Kambe's coupling scheme for a Heisenberg magnet on a graph of seven sites and 15 bonds

Site i has spin sᵢ and spin vector Sᵢ (ħ = 1). Find the lowest eigenvalue E₀, and the fields h at which the magnetization jumps when −hΣᵢ Sᵢᶻ is added, for
  (a) H = S₁·S₂ + 2S₁·S₆ + 2S₁·S₇ + 2S₂·S₆ + 2S₂·S₇ + 5S₃·S₄ − S₃·S₅ + 2S₃·S₆ + 2S₃·S₇ − S₄·S₅ + 2S₄·S₆ + 2S₄·S₇ + 2S₅·S₆ + 2S₅·S₇ + 5S₆·S₇, with all spins 1/2
  (b) H = 2S₁·S₂ + 2S₁·S₆ + 2S₁·S₇ + 2S₂·S₆ + 2S₂·S₇ − S₃·S₄ + 4S₃·S₅ + 2S₃·S₆ + 2S₃·S₇ + 4S₄·S₅ + 2S₄·S₆ + 2S₄·S₇ + 2S₅·S₆ + 2S₅·S₇ + 5S₆·S₇, with all spins 1/2
  (c) H = −S₁·S₂ + 2S₁·S₆ + 2S₁·S₇ + 2S₂·S₆ + 2S₂·S₇ + 6S₃·S₄ − 2S₃·S₅ + 2S₃·S₆ + 2S₃·S₇ − 2S₄·S₅ + 2S₄·S₆ + 2S₄·S₇ + 2S₅·S₆ + 2S₅·S₇ + 4S₆·S₇, with all spins 1/2
  (d) H = −S₁·S₂ + S₁·S₆ + S₁·S₇ + S₂·S₆ + S₂·S₇ + 6S₃·S₄ + S₃·S₅ + S₃·S₆ + S₃·S₇ + S₄·S₅ + S₄·S₆ + S₄·S₇ + S₅·S₆ + S₅·S₇ + S₆·S₇, with all spins 1/2

(a) Let A = S₁ + S₂, B = S₃ + S₄, C = B + S₅, D = A + C, F = S₆ + S₇, S = D + F. Then
  H = S₁·S₂ + 5S₃·S₄ − B·S₅ + 5S₆·S₇ + 2D·F = (1/2)A² + 3B² − (1/2)C² − D² + (3/2)F² + S² − 63/8.
These squares commute, a group of spin p has the square p(p + 1), and only the triangle rule ties their spins. For each spin of each group, keep the least sum of the terms within it, with the spins of its two parts that reach it:
  For A, spin 0 gives 0; 1 gives 1
  For B, spin 0 gives 0; 1 gives 6
  For C, spin 1/2 from (0, 1/2) gives −3/8; 3/2 from (1, 1/2) gives 6 − 15/8 = 33/8
  For D, spin 1/2 from (0, 1/2) gives −3/8 − 3/4 = −9/8; 3/2 from (1, 1/2) gives 1 − 3/8 − 15/4 = −25/8; 5/2 from (1, 3/2) gives 1 + 33/8 − 35/4 = −29/8
  For F, spin 0 gives 0; 1 gives 3
  For S, spin 1/2 from (1/2, 0) gives −9/8 + 3/4 = −3/8; 3/2 from (3/2, 0) gives −25/8 + 15/4 = 5/8; 5/2 from (5/2, 0) gives −29/8 + 35/4 = 41/8; 7/2 from (5/2, 1) gives −29/8 + 3 + 63/4 = 121/8

So E₀ = −3/8 − 63/8 = −33/4, at total spin 1/2. Minimizing each square separately would give −71/4, 115% too low. The slopes of the lower convex hull of the last line are the fields: the magnetization jumps to 3/2 at h = 1, to 5/2 at h = 9/2 and to 7/2 at h = 10.

(b) With the same groups,
  H = 2S₁·S₂ − S₃·S₄ + 4B·S₅ + 5S₆·S₇ + 2D·F = A² − (5/2)B² + 2C² − D² + (3/2)F² + S² − 6.
The least partial sums are
  For A, spin 0 gives 0; 1 gives 2
  For B, spin 0 gives 0; 1 gives −5
  For C, spin 1/2 from (1, 1/2) gives −5 + 3/2 = −7/2; 3/2 from (1, 1/2) gives −5 + 15/2 = 5/2
  For D, spin 1/2 from (0, 1/2) gives −7/2 − 3/4 = −17/4; 3/2 from (1, 1/2) gives 2 − 7/2 − 15/4 = −21/4; 5/2 from (1, 3/2) gives 2 + 5/2 − 35/4 = −17/4
  For F, spin 0 gives 0; 1 gives 3
  For S, spin 1/2 from (1/2, 0) gives −17/4 + 3/4 = −7/2; 3/2 from (3/2, 0) gives −21/4 + 15/4 = −3/2; 5/2 from (5/2, 0) gives −17/4 + 35/4 = 9/2; 7/2 from (5/2, 1) gives −17/4 + 3 + 63/4 = 29/2

So E₀ = −7/2 − 6 = −19/2, at total spin 1/2. Minimizing each square separately would give −35/2, 84% too low. The magnetization jumps to 3/2 at h = 2, to 5/2 at h = 6 and to 7/2 at h = 10.

(c) With the same groups,
  H = −S₁·S₂ + 6S₃·S₄ − 2B·S₅ + 4S₆·S₇ + 2D·F = −(1/2)A² + 4B² − C² − D² + F² + S² − 6.
The least partial sums are
  For A, spin 0 gives 0; 1 gives −1
  For B, spin 0 gives 0; 1 gives 8
  For C, spin 1/2 from (0, 1/2) gives −3/4; 3/2 from (1, 1/2) gives 8 − 15/4 = 17/4
  For D, spin 1/2 from (1, 1/2) gives −1 − 3/4 − 3/4 = −5/2; 3/2 from (1, 1/2) gives −1 − 3/4 − 15/4 = −11/2; 5/2 from (1, 3/2) gives −1 + 17/4 − 35/4 = −11/2
  For F, spin 0 gives 0; 1 gives 2
  For S, spin 1/2 from (3/2, 1) gives −11/2 + 2 + 3/4 = −11/4; 3/2 from (3/2, 0) gives −11/2 + 15/4 = −7/4; 5/2 from (5/2, 0) gives −11/2 + 35/4 = 13/4; 7/2 from (5/2, 1) gives −11/2 + 2 + 63/4 = 49/4

So E₀ = −11/4 − 6 = −35/4, at total spin 1/2. Minimizing each square separately would give −75/4, 114% too low. The magnetization jumps to 3/2 at h = 1, to 5/2 at h = 5 and to 7/2 at h = 9.

(d) With the same groups,
  H = −S₁·S₂ + 6S₃·S₄ + B·S₅ + S₆·S₇ + D·F = −(1/2)A² + (5/2)B² + (1/2)C² − (1/2)D² + (1/2)S² − 39/8.
The least partial sums are
  For A, spin 0 gives 0; 1 gives −1
  For B, spin 0 gives 0; 1 gives 5
  For C, spin 1/2 from (0, 1/2) gives 3/8; 3/2 from (1, 1/2) gives 5 + 15/8 = 55/8
  For D, spin 1/2 from (1, 1/2) gives −1 + 3/8 − 3/8 = −1; 3/2 from (1, 1/2) gives −1 + 3/8 − 15/8 = −5/2; 5/2 from (1, 3/2) gives −1 + 55/8 − 35/8 = 3/2
  For F, spin 0 gives 0; 1 gives 0
  For S, spin 1/2 from (3/2, 1) gives −5/2 + 3/8 = −17/8; 3/2 from (3/2, 0) gives −5/2 + 15/8 = −5/8; 5/2 from (3/2, 1) gives −5/2 + 35/8 = 15/8; 7/2 from (5/2, 1) gives 3/2 + 63/8 = 75/8

So E₀ = −17/8 − 39/8 = −7, at total spin 1/2. Minimizing each square separately would give −19/2, 36% too low. The magnetization jumps to 3/2 at h = 3/2, to 5/2 at h = 5/2 and to 7/2 at h = 15/2.